Where are the electrons of Au¹⁰⁺?

The gold ion Au¹⁰⁺ has 69 electrons and a fixed nucleus, with H = Σᵢ(−½∇ᵢ² − 79/rᵢ) + W (continuum, nonrelativistic, atomic units), where W sums 1/rᵢⱼ over 2346 pairs. Let n count the electrons within R of the nucleus. Bound ⟨n⟩ in an exact ground state, of energy E, for R = 0.026, 0.089, 0.25, 0.79 and 1.5 bohr.

Bounds are rounded outwards (lower ones down, upper ones up). The gap and percentages come from the printed numbers.

The Hartree–Fock determinant [Xe] 4f¹⁴ 5d ²D gives E ≤ −17838. So for any number t, a lower bound L on H + tn gives, in the ground state, t⟨n⟩ ≥ L − E ≥ L + 17838. Smearing the 69 electrons to Gaussians of width s lowers their repulsion, and their difference from a screening charge (charges q shaped like exp(−r²/a²)) has a positive Coulomb energy. Dropping that square gives Onsager's inequality W ≥ Σᵢu(rᵢ) − D, with u(r) = maxₛ[Σq erf(r/√(a² + s²))/r − 1/(√(2π)s)] and D = ΣΣqq′/√(π(a² + a′²)). That leaves independent electrons, whose lowest levels we add up. At t = 0, (q, a) = (3.5, 0.026), (14, 0.095), (29.6, 0.29), (21.4, 0.66) gives D ≤ 6614.74 (the unrounded sum of self-energies near 188, 823, 1205, 277 and cross terms near 561, 401, 128, 1532, 507, 991). At a few radii, with one term for each Gaussian and the smeared electron's self-energy last, adding the terms as rounded:

r | best s | u(r) | screened charge 79 − ru
0.01 | 0.014 | 129 + 164 + 115 + 37 − 28 = 417 | 74.8
0.03 | 0.018 | 96 + 158 + 115 + 37 − 22 = 384 | 67.5
0.1 | 0.038 | 34.9 + 116.6 + 109.9 + 36.2 − 10.5 = 287.1 | 50.3
0.3 | 0.090 | 11.7 + 46.6 + 82.6 + 33.9 − 4.4 = 170.4 | 27.9
1 | 0.32 | 3.50 + 14.00 + 29.57 + 20.25 − 1.25 = 66.07 | 12.9
3 | 1.3 | 1.17 + 4.66 + 9.85 + 7.11 − 0.31 = 22.48 | 11.6

Lower bounds on the filled levels of −½∇² − 79/r + u are 1s² −2719.39, 2s² −464.43, 2p⁶ −448.50, 3s² −115.78, 3p⁶ −107.92, 3d¹⁰ −92.82, 4s² −30.76, 4p⁶ −27.27, 4d¹⁰ −20.72, 4f¹⁴ −11.85, 5s² −10.21, 5p⁶ −8.96, 5d −6.81, so E ≥ −11545.15 − 6614.74 ≥ −18160. That gap, 322 or 1.8% of the upper bound's size, gets divided by t, so t can't be small, while a large t distorts the atom.

The term tn is a barrier of radius R for t > 0, which bounds the count from below, and a well for t < 0, which bounds it from above. The screening is refitted each time. The table has the best t tried from a round series, and, if that gives information, a smaller and a larger one.

R | t | L | count
0.026 | 700 | −16803 | ≥ 1.4
0.026 | 1500 | −15444 | ≥ 1.5
0.026 | 3000 | −13592 | ≥ 1.4
0.026 | −500 | −19233 | ≤ 2.8
0.026 | −1000 | −20406 | ≤ 2.6
0.026 | −2000 | −23159 | ≤ 2.7
0.089 | 150 | −16729 | ≥ 7.3
0.089 | 300 | −15471 | ≥ 7.8
0.089 | 700 | −13242 | ≥ 6.5
0.089 | −150 | −19777 | ≤ 13.0
0.089 | −300 | −21628 | ≤ 12.7
0.089 | −700 | −27827 | ≤ 14.3
0.25 | 50 | −16790 | ≥ 20.9
0.25 | 100 | −15571 | ≥ 22.6
0.25 | 200 | −13885 | ≥ 19.7
0.25 | −30 | −19057 | ≤ 40.7
0.25 | −70 | −20386 | ≤ 36.4
0.25 | −150 | −23533 | ≤ 38.0
0.79 | 15 | −17296 | ≥ 36.1
0.79 | 30 | −16569 | ≥ 42.3
0.79 | 70 | −15127 | ≥ 38.7
0.79 | −700 | −66196 | ≤ 69.1 (no information)
1.5 | 15 | −17207 | ≥ 42.0
1.5 | 30 | −16412 | ≥ 47.5
1.5 | 70 | −14779 | ≥ 43.7
1.5 | −700 | −66453 | ≤ 69.5 (no information)

For the barrier of height 300 and radius 0.089, (q, a) = (3, 0.026), (13.3, 0.11), (33.8, 0.31), (18.6, 0.76) gives D ≤ 6050.24 and, per electron, the lower bounds 1s² −2464.66, 2s² −327.55, 2p⁶ −275.67, 3s² −92.91, 3d¹⁰ −84.53, 3p⁶ −83.00, 4s² −26.19, 4p⁶ −22.83, 4d¹⁰ −19.09, 4f¹⁴ −14.23, 5s² −9.24, 5p⁶ −8.08, 5d −6.52, so H + tn ≥ −9420.52 − 6050.24 ≥ −15471. Hence ⟨n⟩ ≥ (−15471 + 17838)/300 ≥ 7.8.

For the well of depth 300 and radius 0.089, (q, a) = (2.8, 0.023), (16.4, 0.078), (26.9, 0.27), (22.6, 0.64) gives D ≤ 7369.00 and, per electron, the lower bounds 1s² −2969.45, 2p⁶ −664.50, 2s² −650.02, 3d¹⁰ −133.00, 3s² −127.11, 3p⁶ −118.41, 4s² −32.72, 4p⁶ −29.23, 4d¹⁰ −27.53, 5s² −10.50, 4f¹⁴ −9.84, 5p⁶ −9.24, 5d −7.83, so H + tn ≥ −14258.77 − 7369.00 ≥ −21628. Hence ⟨n⟩ ≤ (−21628 + 17838)/(−300) ≤ 12.7. Keeping the screening of t = 0 would give only 12.9.

Taking the best rows, and that the count lies between 0 and 69:

R | subshells with ⟨r⟩ < R | determinant's count | certified count | enclosed charge 79 − ⟨n⟩
0.026 | 1s | 2.0 | 1.5 to 2.6 | 76.4 to 77.5
0.089 | 1s 2s 2p | 10.0 | 7.8 to 12.7 | 66.3 to 71.2
0.25 | 1s 2s 2p 3s 3p 3d | 28.4 | 22.6 to 36.4 | 42.6 to 56.4
0.79 | 1s 2s 2p 3s 3p 3d 4s 4p 4d 4f | 60.0 | 42.3 to 69.0 | 10.0 to 36.7
1.5 | 1s 2s 2p 3s 3p 3d 4s 4p 4d 4f 5s 5p 5d | 68.2 | 47.5 to 69.0 | 10.0 to 31.5

The intervals span 55%, 49%, 49%, 45% and 32% of the determinant's counts. On average at most 21.5 electrons lie beyond 1.5 bohr.